H₂⁺ at a bond length of 4 in a spheroidal cavity, lowest σu state: a two-sided bound from Temple's inequality, and the terms that raise the lower bound

An electron moves around two fixed nuclei on the z axis: A, of charge 1, at z = −2, and B, of charge 1, at z = 2. Its distances are a from A and b from B. A hard wall confines it to a + b ≤ 12. E is the lowest level with angular momentum 0 about the z axis that is odd in z. In atomic units, without the constant Coulomb energy between A and B,
  H = −∇²/2 + V, with V = −1/a − 1/b.
The task is to bound E from both sides, without a basis set. Proved bounds are rounded outwards at each step, starting from unrounded values. The window and the final percentages come from the printed energies, and a number after “at most” is rounded up.

The configurations are |a − b| ≤ 4 ≤ a + b ≤ 12. Let c = (a² + b² − 16)/(2ab), the cosine of the angle between the directions to A and B. Also z = (a² − b²)/8. The lowest state is unique and has no nodes beyond those that its symmetry forces, so it is χ times a function of a and b that is symmetric in a and b, where χ = z. As ∇²χ = 0, ∇²(χf) = χΔf, where Δf = ∇²f + 2∇χ·∇f/χ. Then
  |∇a|² = 1, |∇b|² = 1, ∇a·∇b = c, Δa = 4/(az) + 4/a, Δb = 4/b − 4/(bz).

Let E₁ be the next level among states of this form, or the start of their continuum if there is none. On these states (H − E)(H − E₁) ≥ 0, as no level lies between. For a trial state with mean ⟨H⟩ < E₁ and variance σ² = ⟨H²⟩ − ⟨H⟩², that gives
  ⟨H⟩ − σ²/(E₁ − ⟨H⟩) ≤ E ≤ ⟨H⟩ (Temple's inequality).
E₁ may be replaced by a proved lower bound that is still above ⟨H⟩, but not by a variational estimate, which is too high. So first bound E₁ from below.

Share the kinetic energy between K = −κ∇²/2 − 1/a − 1/b and L = −η²∇²/2, with κ + η² = 1.
Take K first, without the wall. In every state of this symmetry ⟨1/a⟩ = ⟨1/b⟩, so both nuclei may be put at A. Dropping the condition on parity can then only lower each level. The result is hydrogen-like, with levels −2/(κn²), and among all states with this angular momentum about the axis there is one with n = 1 below those with n = 2. So its two lowest levels are at least K₀ = −2/κ and K₁ = −1/(2κ).
Now take L. The spheroid lies inside a sphere of radius 6, which has lower levels. The kinetic energy's levels are η²j²/72, where for the two lowest of this symmetry j is the first zero of the Bessel function of order 3/2 (j² > 20.19) or 7/2 (j² > 48.83). So its two lowest levels are at least L₀ = 0.2804η² and L₁ = 0.6781η².
By Weyl's inequality, E₁ is at least K₁ + L₀ and at least K₀ + L₁. Scan η from 0 to 0.95 in steps of 0.05. Some of the results, including the best, are:
  η | K₁ + L₀ | K₀ + L₁
  0 | −0.500 | −2.000
  0.3 | −0.525 | −2.137
  0.6 | −0.681 | −2.881
  0.9 | −2.405 | −9.978
The best is η = 0, which proves E₁ ≥ −0.500.

So use E₁ ≥ −0.5. Now take ψ = χwP exp(−S), where w = 12 − a − b vanishes on the wall. For any function g,
  H(χg exp(−S)) = χ(Wg + ∇S·∇g − Δg/2) exp(−S), with W = V + ΔS/2 − |∇S|²/2.
The variance is the mean square of Hψ/ψ − ⟨H⟩, the deviation of the local energy. Each round shows how much of it lies in a few regions, but chooses its term by scanning a fixed list of 14 terms for P and 3 for S. A constant in a denominator is tried at two values, and the better is used. Terms are ranked by the lower bound that they give. The best term, one of the next four, the one with the lowest ⟨H⟩ and a few drawn at random are shortlisted and optimized more thoroughly, and the best of them is kept. A large variational calculation, which is no part of the proof, is done first to set the regions and the constants, to measure gains and to judge when to stop.
The tables below are only computed. Those of the shortlists use unrounded values, and leave out near-ties with the best. For each state that is kept, P is optimized again after S is rounded, and ⟨H⟩ and σ² are enclosed by quadrature with rigorous error bounds.

Start with S = 0.6(a + b) and P = 1.
Then ⟨H⟩ ≈ −0.6579 and σ² ≤ 0.0755. Temple's correction is at most 0.0755/0.157 ≤ 0.481, which proves −1.139 ≤ E ≤ −0.657.

Round 1. The variance in a few regions, which may overlap, is:
  region | probability | share of σ² | mean deviation there
  min(a, b) < 0.46 | 7% | 60% | −0.54
  min(a, b) > 2.4 | 6% | 5% | −0.12
  c < −0.6 | 12% | 19% | 0.17
With all the parameters optimized again for each shortlisted term:
  term | its coefficient | ⟨H⟩ | σ² | lower bound
  1/(a + b) in P | −54000 | −0.66141 | 0.0632 | −1.053
  (a − b)²/(a + b) in P | 0.22 | −0.68844 | 0.00469 | −0.7133
  (a − b)² in P | 0.051 | −0.68435 | 0.00828 | −0.7293
  a² + b² in P | 0.29 | −0.67974 | 0.0119 | −0.7460
  1/(5 + a)³ + 1/(5 + b)³ in P | −2400 | −0.68779 | 0.00406 | −0.7094
  ab in P | −0.036 | −0.64983 | 0.0538 | −1.009
Keep 1/(5 + a)³ + 1/(5 + b)³ in P, although (a − b)²/(a + b) in P gives a lower ⟨H⟩. Rounded, S = 0.33(a + b) and P = 1 − 3000(1/(5 + a)³ + 1/(5 + b)³).
Then ⟨H⟩ ≈ −0.68793 and σ² ≤ 0.00407. Temple's correction is at most 0.00407/0.187 ≤ 0.0218, which proves −0.7098 ≤ E ≤ −0.6879.

Round 2. The variance in a few regions, which may overlap, is:
  region | probability | share of σ² | mean deviation there
  min(a, b) < 0.46 | 8% | 6% | −0.031
  min(a, b) > 2.4 | 6% | 50% | −0.08
  c < −0.6 | 10% | 4% | −0.020
With all the parameters optimized again for each shortlisted term:
  term | its coefficient | ⟨H⟩ | σ² | lower bound
  ab in P | −0.039 | −0.69114 | 0.00136 | −0.6982
  a(a − b)² + b(b − a)² in P | 0.060 | −0.69098 | 0.00138 | −0.6982
  a² + b² in P | −0.033 | −0.69164 | 8.53×10⁻⁴ | −0.6961
  1/(5 + a) + 1/(5 + b) in P | −5.2 | −0.69074 | 0.00205 | −0.7015
  (a − b)²/(a + b) in P | 0.37 | −0.69015 | 0.00246 | −0.7031
Keep a² + b² in P. Rounded, S = 0.34(a + b) and P = 1 − 900(1/(5 + a)³ + 1/(5 + b)³) − 0.033(a² + b²).
Then ⟨H⟩ ≈ −0.691644 and σ² ≤ 8.54×10⁻⁴. Temple's correction is at most 8.54×10⁻⁴/0.191 ≤ 0.00448, which proves −0.69613 ≤ E ≤ −0.69164.

Round 3. The variance in a few regions, which may overlap, is:
  region | probability | share of σ² | mean deviation there
  min(a, b) < 0.46 | 8% | 8% | 0.004
  min(a, b) > 2.4 | 8% | 32% | 0.027
  c < −0.6 | 9% | 25% | −0.046
With all the parameters optimized again for each shortlisted term:
  term | its coefficient | ⟨H⟩ | σ² | lower bound
  a(a − b)² + b(b − a)² in P | −0.016 | −0.691987 | 5.59×10⁻⁴ | −0.69490
  (a − b)²/(a + b) in P | 0.059 | −0.691646 | 8.18×10⁻⁴ | −0.69591
  1/(a + b) in P | −2.9 | −0.691963 | 3.82×10⁻⁴ | −0.69396
  (a + b)² in S | −0.013 | −0.691827 | 5.19×10⁻⁴ | −0.69453
Keep 1/(a + b) in P, although a(a − b)² + b(b − a)² in P gives a lower ⟨H⟩. Rounded, S = 0.3(a + b) and P = 1 − 350(1/(5 + a)³ + 1/(5 + b)³) − 0.016(a² + b²) − 2.85/(a + b).
Then ⟨H⟩ ≈ −0.691928 and σ² ≤ 3.99×10⁻⁴. Temple's correction is at most 3.99×10⁻⁴/0.191 ≤ 0.00209, which proves −0.69402 ≤ E ≤ −0.69192.

Round 4. The variance in a few regions, which may overlap, is:
  region | probability | share of σ² | mean deviation there
  min(a, b) < 0.46 | 8% | 8% | −0.002
  min(a, b) > 2.4 | 8% | 33% | 0.025
  c < −0.6 | 9% | 13% | −0.021
With all the parameters optimized again for each shortlisted term:
  term | its coefficient | ⟨H⟩ | σ² | lower bound
  (a + b)² in S | −0.017 | −0.692135 | 8.96×10⁻⁵ | −0.69260
  (a − b)² in S | −0.038 | −0.692064 | 1.32×10⁻⁴ | −0.69275
  (a − b)⁶ in P | −0.0000074 | −0.692008 | 3.26×10⁻⁴ | −0.69371
  (a − b)⁴ in P | −0.00033 | −0.692068 | 2.55×10⁻⁴ | −0.69340
  1/(1 + a) + 1/(1 + b) in P | −0.099 | −0.691974 | 3.63×10⁻⁴ | −0.69387
Keep (a + b)² in S. Rounded, S = 0.41(a + b) − 0.017(a + b)² and P = 1 − 340(1/(5 + a)³ + 1/(5 + b)³) − 0.0058(a² + b²) − 2.8/(a + b).
Then ⟨H⟩ ≈ −0.6921343 and σ² ≤ 9.22×10⁻⁵. Temple's correction is at most 9.22×10⁻⁵/0.192 ≤ 4.81×10⁻⁴, which proves −0.692616 ≤ E ≤ −0.692134.

Round 5. The variance in a few regions, which may overlap, is:
  region | probability | share of σ² | mean deviation there
  min(a, b) < 0.46 | 8% | 15% | −0.001
  min(a, b) > 2.4 | 7% | 34% | −0.008
  c < −0.6 | 9% | 13% | −0.009
With all the parameters optimized again for each shortlisted term:
  term | its coefficient | ⟨H⟩ | σ² | lower bound
  a + b in P | −0.067 | −0.6921607 | 3.95×10⁻⁵ | −0.692366
  (a − b)² in S | −0.039 | −0.6920987 | 9.40×10⁻⁵ | −0.692588
  (a − b)⁴ in P | −0.000091 | −0.6921376 | 8.18×10⁻⁵ | −0.692563
  1/(1 + a)² + 1/(1 + b)² in P | 0.041 | −0.6921456 | 6.56×10⁻⁵ | −0.692487
Keep a + b in P. Rounded, S = 0.36(a + b) − 0.017(a + b)² and P = 1 − 144(1/(5 + a)³ + 1/(5 + b)³) + 0.00232(a² + b²) − 2.416/(a + b) − 0.0668(a + b).
Then ⟨H⟩ ≈ −0.6921597 and σ² ≤ 4.05×10⁻⁵. Temple's correction is at most 4.05×10⁻⁵/0.192 ≤ 2.11×10⁻⁴, which proves −0.692371 ≤ E ≤ −0.692159.

Round 6. The variance in a few regions, which may overlap, is:
  region | probability | share of σ² | mean deviation there
  min(a, b) < 0.46 | 8% | 28% | −0.005
  min(a, b) > 2.4 | 8% | 28% | −0.001
  c < −0.6 | 9% | 22% | −0.004
With all the parameters optimized again for each shortlisted term:
  term | its coefficient | ⟨H⟩ | σ² | lower bound
  1/(1 + a) + 1/(1 + b) in P | 0.048 | −0.6921670 | 1.80×10⁻⁵ | −0.692260
  a(a − b)² + b(b − a)² in P | −0.000092 | −0.6921644 | 2.66×10⁻⁵ | −0.692303
  (a − b)²/(a + b) in P | −0.012 | −0.6921649 | 1.96×10⁻⁵ | −0.692267
  1/(1 + a)² + 1/(1 + b)² in P | 0.014 | −0.6921669 | 1.91×10⁻⁵ | −0.692266
  (a + b)² in P | 0.0012 | −0.6921641 | 2.34×10⁻⁵ | −0.692286
Keep 1/(1 + a) + 1/(1 + b) in P. Rounded, S = 0.38(a + b) − 0.018(a + b)² and P = 1 − 162(1/(5 + a)³ + 1/(5 + b)³) + 0.0023(a² + b²) − 2.3/(a + b) − 0.0667(a + b) + 0.05(1/(1 + a) + 1/(1 + b)).
Then ⟨H⟩ ≈ −0.69216651 and σ² ≤ 1.83×10⁻⁵. Temple's correction is at most 1.83×10⁻⁵/0.192 ≤ 9.54×10⁻⁵, which proves −0.6922620 ≤ E ≤ −0.6921665.

Round 7. The variance in a few regions, which may overlap, is:
  region | probability | share of σ² | mean deviation there
  min(a, b) < 0.46 | 8% | 13% | 0.0010
  min(a, b) > 2.4 | 8% | 39% | −0.0007
  c < −0.6 | 9% | 8% | −0.0027
With all the parameters optimized again for each shortlisted term:
  term | its coefficient | ⟨H⟩ | σ² | lower bound
  (a + b)² in P | 0.00061 | −0.6921666 | 1.57×10⁻⁵ | −0.692248
  (a + b)³ in P | 0.000016 | −0.6921666 | 1.59×10⁻⁵ | −0.692249
  (a − b)⁴ in P | −0.000020 | −0.6921681 | 1.48×10⁻⁵ | −0.692245
  a(a − b)² + b(b − a)² in P | −0.000063 | −0.6921669 | 1.42×10⁻⁵ | −0.692241
  (a − b)⁶ in P | −0.00000067 | −0.6921681 | 1.56×10⁻⁵ | −0.692249
Keep a(a − b)² + b(b − a)² in P, although (a − b)⁶ in P gives a lower ⟨H⟩. Rounded, S = 0.36(a + b) − 0.0166(a + b)² and P = 1 − 143(1/(5 + a)³ + 1/(5 + b)³) + 0.00309(a² + b²) − 2.29/(a + b) − 0.07295(a + b) + 0.036(1/(1 + a) + 1/(1 + b)) − 0.00006(a(a − b)² + b(b − a)²).
Then ⟨H⟩ ≈ −0.69216684 and σ² ≤ 1.43×10⁻⁵. Temple's correction is at most 1.43×10⁻⁵/0.192 ≤ 7.45×10⁻⁵, which proves −0.6922414 ≤ E ≤ −0.6921668.
Only seven rounds were planned, so stop here.

The window is 7.5×10⁻⁵ wide. The large variational calculation gives E ≈ −0.6921710 and E₁ ≤ 0.01 (computed). So 94% of the window lies below E, and a better bound on E₁ could cut Temple's correction by at most 73%.